Two fermions and an impurity in a one-dimensional trap

Two identical fermions A of mass 1 and an atom B of mass 1 move on a continuous line, each in a harmonic trap with ħ = ω = 1. Pairs repel by gδ(x − x′), with g(AB) = 2. E is the third level of even parity of the internal motion, without the centre of mass's ½.

Bounds are rounded outwards (lower ones down, upper ones up); a tiny safety margin can shift even round values. Gaps come from the printed numbers.

In mass-scaled coordinates this is a plane oscillator, where a pair of reduced mass μ makes a δ line of strength γ = g√μ: 2√(1/2) = 1.4142 for AB. Each ordering fills a wedge of angle φ, with cos²φ = (1/2) × (1/2)/1² = 1/4 (60.00°) for AAB and cos²φ = (1/2) × (1/2)/1² = 1/4 (60.00°) for ABA. Free levels are 3, 5, 5, 7, 7, 7, 9, 9, …, and hard cores on all three pairs give 1 + 360°/60.00° in AAB, so 5 ≤ E ≤ 7.

In the free states with (3, 1) and (1, 3) quanta along and across AA, √π V = 2 × 1.4142 × [[0.3457, 0.0527], [0.0527, 0.5801]] ≈ [[0.978, 0.149], [0.149, 1.641]], with eigenvalues 0.946 and 1.673, so first order estimates 5 + 1.673/√π = 5.944.

Weinstein weakens each line by letting it act on only n Hermite modes. With G their free resolvent, each negative eigenvalue of 1/γ + G(ε) is a level lifted above ε. Take ε = 5.21 and the mode exp(−x²/2), which leaves 4.71 for the motion across. On one line G = Γ(−2.105)/2Γ(−1.605) = −0.9490. Between lines √π G = Σⱼ C(2j, j) 4⁻ʲ cos²ʲφ/(2j + 1 − ε):
AB and the other AB: −1/4.21 − (1/8)/2.21 − (3/128)/0.21 + (5/1024)/1.79 + 0.00107/3.79 + …, so the whole series gives G = −0.2272.
On the normalized difference of the AB modes, 1/γ + G = 0.7071 − 0.9490 + 0.2272 ≈ −0.015. Of three free levels under 5.21, two can stay, so E ≥ 5.21. At 5.26, 0.173 lifts zero of three, too few.

Rayleigh–Ritz with polynomials in each wedge's polar coordinates gives upper bounds. Gaps are relative to the shift from 5, about 0.655.
n | trial functions | lower | upper | gap | time
1 | hard cores | 5.21 | 7.00 | 273% | 40 ms
2 | hard cores | 5.49 | 7.00 | 231% | 40 ms
4 | 36 | 5.6550 | 5.6568 | 0.27% | 50 ms
8 | 78 | 5.65504632 | 5.65504684 | 7.9×10⁻⁵% | 60 ms
So 5.65504632 ≤ E ≤ 5.65504684.

The same methods enclose the other low levels of this symmetry.
level | free | bounds (lower at n = 8) | all cores hard
lowest | 3 | [3.526754, 3.526755] | 1 + 180°/60.00° ≈ 4.000 in AAB
second | 5 | [5.444713, 5.444714] | 3 + 180°/60.00° ≈ 6.000 in AAB
fourth | 7 | [7.000000, 7.000001] | 1 + 360°/60.00° ≈ 7.000 in ABA
fifth | 7 | [7.394495, 7.394496] | 5 + 180°/60.00° ≈ 8.000 in AAB
sixth | 7 | [7.637492, 7.637494] | 3 + 360°/60.00° ≈ 9.000 in AAB

Scaling all couplings:
g(AB) | lower at n = 16 | upper
0.2 | 5.0901332 | 5.0901333
1 | 5.3830224 | 5.3830225
4 | 6.0314739 | 6.0314740
20 | 6.7434490 | 6.7434492